A moment bootstrap for the t–J model on a chain with four-rings and four sites per cell at n = 3/4

Spin-½ electrons move on an infinite one-dimensional lattice with sites A, B, C and D in each cell, and the operators c are projected so that no site is doubly occupied. Each cell's bonds, with the far end's cell offset in brackets, are of three types:
  α: A–B, A–D, B–C, C–D
  β: B–B(1), D–D(1)
  γ: B–D(1)
Coordination numbers are 2 for A and C, and 5 for B and D.

  H = Σ_bonds [−t T_ij + J(S_i·S_j − (1/4) n_i n_j)],

with T_ij = Σ_σ (c†_iσ c_jσ + h.c.), n_i = n_i↑ + n_i↓ and S_i the spin at i. Here t = 1 and J = 2. There are n = 3/4 electrons per site, or 3 per cell, and e is the ground-state energy per site. Which families of operators raise the lower bound on e most?

Bounds on e are rounded outwards (lower ones down, upper ones up), and a tiny safety margin can shift even round values. Gaps and percentages come from the rounded bounds.

For any operators O_a, the matrix ⟨O_a† O_b⟩ is positive semidefinite. The expectation values (moments) of a ground state averaged over the symmetries of H obey this. So the least energy of all symmetric moments that do, and that have the given density, is a lower bound, which a sum of squares certifies. Sites are named by position, so B1 is site B of cell 1. The equations of motion
  [c↑(A0), H] = −[c↑(B0) + c↑(D0)] − 0.5 [n(B0) + n(D0)] c↑(A0) + ([S(B0) + S(D0)]·σ c(A0))↑ + 0.5 n(A0) [c↑(B0) + c↑(D0)] − (S(A0)·σ [c(B0) + c(D0)])↑,
  [c↑(B1), H] = −[c↑(B0) + c↑(A1) + c↑(C1) + c↑(B2) + c↑(D2)] − 0.5 [n(B0) + n(A1) + n(C1) + n(B2) + n(D2)] c↑(B1) + ([S(B0) + S(A1) + S(C1) + S(B2) + S(D2)]·σ c(B1))↑ + 0.5 n(B1) [c↑(B0) + c↑(A1) + c↑(C1) + c↑(B2) + c↑(D2)] − (S(B1)·σ [c(B0) + c(A1) + c(C1) + c(B2) + c(D2)])↑
suggest which O to try, with σ the Pauli matrices.

Positive density matrices on single bonds, kept throughout, give e ≥ −2.7501. At that optimum the amplitudes g = ⟨c†_i↑ c_j↑⟩ around site B have Σg² = 2 × 0.100² + 2 × 0.019² + 0.018² ≈ 0.021, within Pauli's limit ⟨n↑⟩(1 − ⟨n↑⟩) = 0.450 × 0.550 ≈ 0.248. Operators are taken from windows: those of radius 0 to 5, counted in bonds, around the site B0 hold 1, 6, 14, 22, 30 and 38 sites. Taking as O every c_i and c†_i in the largest window gains nothing at this precision. That optimum has Σg² = 2 × 0.100² + 2 × 0.012² + 0.016² ≈ 0.021. The site is empty, spin up or spin down with probabilities 0.100, 0.450 and 0.450, and Cauchy–Schwarz limits Σg² to 0.100 × 0.450 ≈ 0.045.

Upper bounds come from trial states. Uncorrelated sites, filled at random, have energy −63/128. A Fermi sea with one fixed spin direction on each site in a doubled cell (a net spin of 0.12 per site, densities that differ by up to 0.90 on equivalent sites) gives e ≤ −1.3749. Matrix-product states of bond dimension 16, 40 and 100 give e ≤ −1.6588, −1.6656 and −1.6665. Large domains of trial states with densities 1/2 and 1 give e ≤ −1.6697. A gap is the distance from a lower bound to −1.6697, relative to the energy −63/128 + 1.6697 ≈ 1.1775 gained over the uncorrelated sites.

Each round now tries every remaining family and keeps the best. One-site operators fill the window of radius 2, and the others that of radius 1, which has 5 bonds. Here a pair i, j is a bond; a triple i, j, k is any three connected sites; l is two bonds from i; ñ_i = n_i − 2/3. Adjoints and all spin components are included. The 5-site ρ is the density matrix of the sites A0 B0 C0 D0 D1. A ground state also has ⟨[H, O]⟩ = 0, which is tried for number-conserving O of low degree whose equation needs no new moments. Trials above a size limit were skipped. Each entry is the rise of the rounded lower bound, in percent of the distance 1.0804 from −2.7501 to the upper bound, and 0 stands for anything under 0.05.
family | new moments at first | round 1 | round 2 | round 3 | round 4 | round 5 | round 6
{n_i, S_i, c†_i c_j} | 114 | 5.2 | 0.4 | 0.2 | 0 | 0 | 0
c_i c_j | 14 | 0 | 0 | 0 | 0 | 0 | 0
ñ_i c_j | 169 | 0 | 1.2 | 2.7 | kept | kept | kept
S_i c_j | 176 | 70.7 | kept | kept | kept | kept | kept
S_i S_j | 13 | 48.0 | 0 | 0 | 0 | 0 | 0
c†_i c_j c_k | 1312 | 0 | 3.5 | not tried | not tried | not tried | not tried
c_i c_j c_k | 221 | 0 | 0 | 0 | 2.4 | kept | kept
c†_i c_l | 51 | 0 | 0 | 0 | 0 | 0 | 0
c_i c_l | 57 | 0 | 0 | 0 | 0.9 | 0 | 0
ñ_i c_l | 290 | 0 | 0.1 | 0.5 | 0.1 | 0.3 | 0.2
S_i S_l | 36 | 0 | 0 | 0 | 0.5 | 0 | 0
5-site ρ | 306 | 67.7 | 11.9 | kept | kept | kept | kept
⟨[H, O]⟩ = 0 | 0 | no equations | no equations | no equations | 0.5 | 0.5 | kept
Once S_i c_j is in, the gain from c†_i c_j c_k grows from 0% to 3.5%. Once ñ_i c_j is in, the gain from c_i c_j c_k grows from 0% to 2.4%. Most of what 5-site ρ offered in round 1 is also supplied by S_i c_j. Most of what S_i S_j offered in round 1 is also supplied by S_i c_j.

In the ladder each row adds to those above it. The last columns are some uncertified means at one optimum. Sums and limits use their unrounded values.
added | moments | largest matrix | seconds for this solve alone | lower bound | gap | T_ij on α | S_i·S_j on α | T_ij on β | S_i·S_j on β | S_i·S_j on γ | Σg² | its Cauchy–Schwarz limit
bonds only | 11 | 2 | <0.1 | −2.7501 | 92% | 0.400 | −0.375 | 0.075 | −0.647 | −0.648 | 0.021 | 0.045
c_i | 73 | 38 | <0.1 | −2.7501 | 92% | 0.400 | −0.375 | 0.048 | −0.657 | −0.651 | 0.021 | 0.045
S_i c_j | 249 | 48 | 0.1 | −1.9859 | 27% | 0.337 | −0.291 | 0.122 | −0.276 | −0.276 | 0.016 | 0.053
5-site ρ | 531 | 48 | 0.5 | −1.8568 | 16% | 0.246 | −0.261 | 0.183 | −0.258 | −0.250 | 0.014 | 0.065
ñ_i c_j | 683 | 58 | 0.5 | −1.8272 | 13% | 0.264 | −0.250 | 0.165 | −0.258 | −0.241 | 0.013 | 0.061
c_i c_j c_k | 829 | 58 | 0.7 | −1.8016 | 11% | 0.278 | −0.243 | 0.171 | −0.242 | −0.228 | 0.015 | 0.062
⟨[H, O]⟩ = 0 | 829 | 58 | 0.7 | −1.7962 | 11% | 0.279 | −0.246 | 0.155 | −0.242 | −0.225 | 0.014 | 0.061
ñ_i c_l | 1107 | 78 | 1 | −1.7939 | 11% | 0.275 | −0.246 | 0.155 | −0.242 | −0.228 | 0.013 | 0.060
A spin with five neighbours has Σ_j S_i·S_j ≥ −1.75. In the row 'c_i', site B holds a spin with probability 0.900, which allows −1.575, yet the sum is −2.716. The later rows respect this to 0.01 at that site.

From the bound −1.7939 after round 6, leaving out c_i costs 0.2246; S_i c_j costs 0.2231; 5-site ρ costs 0.0884; ñ_i c_j costs 0.0379; c_i c_j c_k costs 0.0271; ⟨[H, O]⟩ = 0 costs 0.0044; ñ_i c_l costs 0.0023.

The gap 0.1242 of the best bound splits among the terms of H by the difference of their uncertified means:
term | coefficient per site | mean in the bound | in the best trial state | part of the gap
T_ij on α bonds | −1 | 0.275 | 0.257 | 0.018
S_i·S_j on α bonds | 2 | −0.246 | −0.255 | −0.018
n_i n_j on α bonds | −0.5 | 0.558 | 0.592 | −0.017
T_ij on β bonds | −0.5 | 0.155 | 0.107 | 0.024
S_i·S_j on β bonds | 1 | −0.242 | −0.166 | 0.076
n_i n_j on β bonds | −0.25 | 0.759 | 0.694 | 0.016
T_ij on γ bonds | −0.25 | 0.116 | 0.160 | −0.011
S_i·S_j on γ bonds | 0.5 | −0.228 | −0.176 | 0.026
n_i n_j on γ bonds | −0.125 | 0.769 | 0.693 | 0.010

Result: −1.7939 ≤ e ≤ −1.6697, a gap of 11%. The best single-domain mean-field energy found, −1.3749, is too high by 0.2948 to 0.4190.